Replacing the long-range repulsion in an acyclic C₁₀H₁₂ non-Kekulé diradical by a short-range lower bound

The molecule is C₁₀H₁₂, with the SMILES [CH2]C=C(C=C)C=CC([CH2])=C. Its 10 carbons, numbered in that order, have one π orbital each, and the nine bonds are 1–2–3–4–5, 6–7–8–9, 3–6 and 8–10. The Hamiltonian is H = −t Σ hᵢⱼ + U Σ nᵢ↑nᵢ↓ + Σ Vᵢⱼ(nᵢ − 1)(nⱼ − 1), where hᵢⱼ = Σσ (c†ᵢσ cⱼσ + h.c.) hops along a bond. Here t = 2.4 eV and U = 11.26 eV. The geometry is idealized as flat, with bonds of 1.4 Å and 120° angles; 1–2–3–4, 6–3–4–5, 2–3–6–7, 3–6–7–8 and 6–7–8–10 are trans. The last sum has each pair of atoms once. At r Å apart, Vᵢⱼ is Ohno's form U/√(1 + (Ur/14.4)²) rounded to 0.01 eV, which at the shortest distances gives 7.59 eV at 1.40 Å, 5.25 eV at 2.425 Å and 4.68 eV at 2.80 Å.

E₀ is the lowest energy of this finite Pariser–Parr–Pople model with 10 π electrons. How much of the repulsion can a short-range model keep, while staying below it as an operator?

Bounds are rounded outwards (lower ones down, upper ones up), and the uniform repulsion W is rounded down. Errors come from the printed numbers.

Up to one-body terms the repulsion is ½Σᵢⱼ Vᵢⱼnᵢnⱼ, with Vᵢᵢ = U. Some of its rows are:
atom 1: 11.26, 7.59, 5.25, 3.67, 3.28, 4.68, 3.28, 2.77, 2.87, 2.20
atom 2: 7.59, 11.26, 7.59, 5.25, 4.68, 5.25, 3.67, 2.87, 2.77, 2.31
atom 3: 5.25, 7.59, 11.26, 7.59, 5.25, 7.59, 5.25, 3.67, 3.28, 2.87
atom 4: 3.67, 5.25, 7.59, 11.26, 7.59, 5.25, 4.68, 3.28, 2.77, 2.77
atom 5: 3.28, 4.68, 5.25, 7.59, 11.26, 3.67, 3.28, 2.51, 2.20, 2.20
atom 6: 4.68, 5.25, 7.59, 5.25, 3.67, 11.26, 7.59, 5.25, 4.68, 3.67
atom 7: 3.28, 3.67, 5.25, 4.68, 3.28, 7.59, 11.26, 7.59, 5.25, 5.25
atom 8: 2.77, 2.87, 3.67, 3.28, 2.51, 5.25, 7.59, 11.26, 7.59, 7.59

Put xᵢ = nᵢ − 1, so that Σxᵢ = 0; all eigenvalues below are on such neutral vectors. If V − W is positive semidefinite on them, dropping ½x·(V − W)x can only lower the energy. This is Onsager's argument, and it leaves the repulsion W and a one-body potential. The simpler model's ground state, tried in the full H, also gives an upper bound. A uniform on-site W can be as large as V's least eigenvalue, 1.840 eV, whose charge pattern is (0.14, −0.34, 0.59, −0.36, 0.15, −0.42, 0.32, −0.26, 0.12, 0.06). With W = 1.84 eV, the dropped term's mean in H's numerical ground state is spread over V's eigenvectors as follows.

eigenvalue v | ⟨x²⟩ along it | ½(v − 1.84)⟨x²⟩
1.840 | 0.6659 | 0.000
2.238 | 0.5834 | 0.116
3.330 | 0.5749 | 0.428
3.508 | 0.5053 | 0.421
4.908 | 0.3479 | 0.534
5.979 | 0.2392 | 0.495
8.734 | 0.1584 | 0.546
10.703 | 0.0903 | 0.400
19.020 | 0.0476 | 0.409

A small semidefinite program then chooses, for each of three ranges, a W that is positive semidefinite on neutral vectors and makes that mean nearly least, and V − W ⪰ 0 is checked exactly after rounding. The table has each entry where some W isn't 0.

atom or pair | V | W on-site | W up to one bond | W up to two bonds
1 | 11.26 | 4.92 | 6.08 | 7.84
2 | 11.26 | 0.91 | 4.41 | 7.09
3 | 11.26 | 1.34 | 3.64 | 5.72
4 | 11.26 | 1.29 | 5.04 | 4.36
5 | 11.26 | 4.81 | 7.02 | 4.99
6 | 11.26 | 1.64 | 3.31 | 3.65
7 | 11.26 | 2.85 | 4.59 | 6.11
8 | 11.26 | 0.68 | 4.61 | 8.66
9 | 11.26 | 5.01 | 5.90 | 8.62
10 | 11.26 | 5.44 | 4.99 | 10.11
1–2 | 7.59 | 0 | 1.93 | 4.13
2–3 | 7.59 | 0 | 0.96 | 3.09
3–4 | 7.59 | 0 | 1.04 | 1.83
3–6 | 7.59 | 0 | 0.94 | 1.74
4–5 | 7.59 | 0 | 2.66 | 1.34
6–7 | 7.59 | 0 | 1.12 | 1.43
7–8 | 7.59 | 0 | 1.56 | 4.12
8–9 | 7.59 | 0 | 1.75 | 5.10
8–10 | 7.59 | 0 | 1.58 | 5.87
1–3 | 5.25 | 0 | 0 | 1.48
2–4 | 5.25 | 0 | 0 | 0.22
2–6 | 5.25 | 0 | 0 | 0.65
3–5 | 5.25 | 0 | 0 | 0.46
3–7 | 5.25 | 0 | 0 | 0.18
4–6 | 5.25 | 0 | 0 | 0.27
6–8 | 5.25 | 0 | 0 | 0.45
7–9 | 5.25 | 0 | 0 | 2.14
7–10 | 5.25 | 0 | 0 | 2.85
9–10 | 5.25 | 0 | 0 | 3.60

Each interacting model's energy is certified by Barta's inequality in Lieb's cone of spin-reflection-positive states, in about 0.3 s. The best determinant found, with Sᶻ = 1, gives −18.033 eV, which is 1.094 eV above the last row's upper bound. Errors are measured from that bound, as shares of this correlation energy.

W | largest eigenvalue of V − W | dropped term's mean in H's state | Σ⟨nᵢ↑nᵢ↓⟩ in the simpler model | E₀ ≥ | E₀ ≤ | lower bound's error
none (Hartree) | 19.02 | 6.305 | degenerate | −27.079 | – | 727%
uniform on-site | 17.18 | 3.349 | 1.99 | −23.132 | −18.283 | 366%
on-site | 16.30 | 2.225 | 1.81 | −21.749 | −18.613 | 240%
up to one bond | 11.39 | 0.968 | 1.71 | −20.190 | −19.014 | 97%
up to two bonds | 5.62 | 0.592 | 1.67 | −19.765 | −19.073 | 58%
all of V | 0.00 | 0.000 | 1.61 | −19.128 | −19.127 | –

Cutting V off in the fluctuations x, while keeping the one-body potential, isn't safe. Taking U alone or U and the bonds' Vᵢⱼ as W leaves least eigenvalues of −9.42 and −10.07 eV in V − W, and gives energies of about −10.989 and −20.418 eV, the first of which is above E₀.